Choosing moments to bound the energy of a C₁₁H₁₁ radical with one square in the Hubbard model

The molecule is C₁₁H₁₁, with the SMILES [CH2]C(=C)C(=C)C=CC1=CC=C1. Its 11 carbons, numbered in that order, have one π orbital each, and the 11 bonds are 1–2–3, 4–5, 6–7–8–9–10–11, 2–4, 4–6 and 8–11. The Hamiltonian is H = −t Σ hᵢⱼ + U Σ nᵢ↑nᵢ↓, where hᵢⱼ = Σσ (c†ᵢσ cⱼσ + h.c.) hops along a bond. Here t = 1 and U = 4, so energies are in units of t.

E₀ is the lowest energy of this finite lattice model with 11 π electrons. Which of 10 families of constraints raise a lower bound on it most cheaply?

Bounds are rounded outwards (lower ones down, upper ones up), and in the table of candidates, shares between 1.5% and 2% are rounded down. Unless stated otherwise, gaps and percentages come from the printed numbers.

The Hückel levels are ±2.222, ±2, ±1.240, ±0.726 and 0 (three times), so 11 free electrons leave an open shell, with three in the three orbitals at 0, at a total of −12.38. With the interaction, the best determinant found gives E₀ ≤ −4.971, and a Lanczos vector of spin 1/2 over 213,444 determinants gives E₀ ≤ −5.902. Their difference, 0.931, serves as the correlation energy.

A ground state chosen with total Sᶻ = ½ makes the matrix ⟨A†B⟩ positive semidefinite for A, B in any list of operators, and has ⟨A†(Σnᵢ − 11)⟩ = ⟨A†(Sᶻ − ½)⟩ = 0, so the least ⟨H⟩ under these conditions is a lower bound. The first list has 1, cᵢσ, nᵢ, nᵢ↑nᵢ↓, cᵢ↑cᵢ↓, the spins Sᵢ and their adjoints. Averaging over particle–hole conjugation and the four permutations of the atoms that preserve H leaves 320 unknown moments, and the bound is −12.376, which up to rounding is no better than dropping the interaction. No state has the optimal moments found. They make atom 2 empty, single and double with probabilities p₀ = 0.000, p₁ = 1.000 and p₂ = 0.000, for which Cauchy–Schwarz limits √(⟨h₁₂⟩² + ⟨h₂₃⟩² + ⟨h₂₄⟩²) to √(8p₁)(√p₀ + √p₂) = 0.00, yet they have √(1.325² + 1.325² + 0.692²) = 2.00.

At atom 2 the equations of motion are
  [c₂↑, H] = −c₁↑ − c₃↑ − c₄↑ + 4n₂↓c₂↑,
  [n₂↓c₂↑, H] = 4n₂↓c₂↑ − (n₂↓c₁↑ − S⁻₂c₁↓ + c†₁↓c₂↑c₂↓) − (n₂↓c₃↑ − S⁻₂c₃↓ + c†₃↓c₂↑c₂↓) − (n₂↓c₄↑ − S⁻₂c₄↓ + c†₄↓c₂↑c₂↓).
They suggest some of these 10 candidates, each taken together with adjoints, spin-rotated images and i ↔ j:
- Hubbard operators: nᵢ↓cᵢ↑ on the 11 atoms
- bond hops: c†ᵢσ cⱼσ′ on the 11 bonds
- bond pairs: cᵢσ cⱼσ′ on the 11 bonds
- spin-dressed electrons: Sᶻᵢcⱼ↑ + S⁻ᵢcⱼ↓ on the 11 bonds
- charge-dressed electrons: nᵢcⱼ↑ on the 11 bonds
- pair-dressed holes: c†ⱼ↓cᵢ↑cᵢ↓ on the 11 bonds
- assisted hops: Σσ (nᵢ,−σ − ½)c†ᵢσ cⱼσ on the 11 bonds
- distant spin dressings: Sᶻᵢcₖ↑ + S⁻ᵢcₖ↓ on the 12 pairs i, k two bonds apart
- two-site density matrices: ρ ⪰ 0 on the 11 bonds
- stationarity conditions: ⟨[H, A†B]⟩ = 0, true of any eigenstate, for A and B of the form cᵢ↑ or nᵢ↓cᵢ↑

Each round tries every candidate left. The table gives the share of the remaining gap that it closes, and in brackets the moments that it adds. Of those that close at least 2% and a third of the round's largest share, the best per added moment is kept. A row ends when its family is kept. We stop after six rounds. Figures for sets whose bounds aren't printed use unrounded values.

candidate | round 1 | round 2 | round 3 | round 4 | round 5 | round 6
Hubbard operators | 84% (112) | 75% (88)
bond hops | 77% (420) | 65% (404) | 7% (404) | 19% (355) | 1% (308) | 1.7% (278)
bond pairs | 51% (171) | 32% (155) | 0% (155) | 0% (144) | 0% (144) | 0% (133)
spin-dressed electrons | 0% (278) | 38% (254) | 61% (372)
charge-dressed electrons | 60% (259) | 38% (235) | 13% (353) | 4% (529) | 6% (731)
pair-dressed holes | 49% (243) | 21% (227) | 7% (345) | 5% (540) | 5% (742) | 14% (896)
assisted hops | 46% (373) | 32% (349) | 0% (349) | 0.1% (349) | <0.1% (349) | 0.3% (300)
distant spin dressings | 0% (305) | 16% (305) | 43% (409) | 60% (672)
two-site density matrices | 37% (24)
stationarity conditions | 0% (146) | 0.4% (138) | 1% (105) | 1% (105) | 1% (105) | 1% (105)

round | added | moments | largest block | seconds for the kept set | E₀ ≥ | gap/correlation energy
1 | two-site density matrices | 344 | 18 | 0.5 | −9.995 | 440%
2 | Hubbard operators | 432 | 18 | 0.6 | −6.920 | 109%
3 | spin-dressed electrons | 804 | 34 | 1.1 | −6.302 | 43%
4 | distant spin dressings | 1476 | 52 | 4.6 | −6.064 | 17%
5 | charge-dressed electrons | 2207 | 68 | 12 | −6.054 | 16%
6 | pair-dressed holes | 3103 | 84 | 19 | −6.033 | 14%

The spin-dressed electrons work together with the two-site density matrices: they raise the bound by under 0.001 in round 1, but by 1.545 in round 2. Once the Hubbard operators are in, the gain from bond hops falls from 2.668 to 0.067. Leaving one family out of the final set multiplies its gap by 1.00 (two-site density matrices), 6.6 (Hubbard operators), 2.9 (spin-dressed electrons), 2.5 (distant spin dressings), 1.18 (charge-dressed electrons) and 1.16 (pair-dressed holes).

Here are some uncertified moments of the optima found, beside the symmetry-averaged trial state's. Some spin correlations are left out.

moment | round 1 | round 2 | round 6 | trial state
⟨n₁↑n₁↓⟩ | 0.050 | 0.047 | 0.057 | 0.057
⟨n₂↑n₂↓⟩ | 0.051 | 0.120 | 0.118 | 0.118
⟨n₄↑n₄↓⟩ | 0.048 | 0.112 | 0.118 | 0.117
⟨n₅↑n₅↓⟩ | 0.048 | 0.050 | 0.064 | 0.070
⟨n₆↑n₆↓⟩ | 0.050 | 0.084 | 0.097 | 0.097
⟨n₇↑n₇↓⟩ | 0.050 | 0.090 | 0.098 | 0.101
⟨n₈↑n₈↓⟩ | 0.050 | 0.099 | 0.104 | 0.102
⟨h₁₂⟩ | 1.169 | 1.049 | 0.991 | 0.998
⟨h₂₄⟩ | 1.097 | 0.756 | 0.662 | 0.606
⟨h₄₅⟩ | 1.124 | 1.094 | 1.110 | 1.197
⟨h₄₆⟩ | 1.178 | 0.914 | 0.831 | 0.733
⟨h₆₇⟩ | 1.187 | 1.070 | 1.109 | 1.145
⟨h₇₈⟩ | 1.199 | 0.980 | 0.895 | 0.819
⟨h₈₉⟩ | 0.986 | 0.792 | 0.743 | 0.741
⟨S₁·S₂⟩ | – | – | −0.347 | −0.351
⟨S₂·S₄⟩ | – | – | −0.137 | −0.113
⟨S₄·S₅⟩ | – | – | −0.418 | −0.464
⟨S₄·S₆⟩ | – | – | −0.233 | −0.180
⟨S₆·S₇⟩ | – | – | −0.408 | −0.424
⟨S₇·S₈⟩ | – | – | −0.280 | −0.233

With the multipliers checked in interval arithmetic, the families kept give −6.033 ≤ E₀ ≤ −5.902. For other values of U, here is the bracket with the first list and Hubbard operators, and the share of it that one more family closes.

U | 1 | 2 | 8 | 16
E₀ ≤ | −10.161 | −8.378 | −3.490 | −1.851
E₀ ≥ | −10.547 | −9.067 | −4.500 | −2.534
bond hops | 1% | 3% | 3% | 2%
bond pairs | 0% | 0% | 0% | 0.4%
spin-dressed electrons | 64% | 63% | 61% | 63%
charge-dressed electrons | 8% | 10% | 15% | 14%
pair-dressed holes | 6% | 5% | 4% | 3%
assisted hops | 0% | 0% | 0% | <0.1%
distant spin dressings | 64% | 56% | 27% | 13%
two-site density matrices | 0% | 0% | 0.2% | 1%
stationarity conditions | <0.1% | 0.1% | 1% | 1%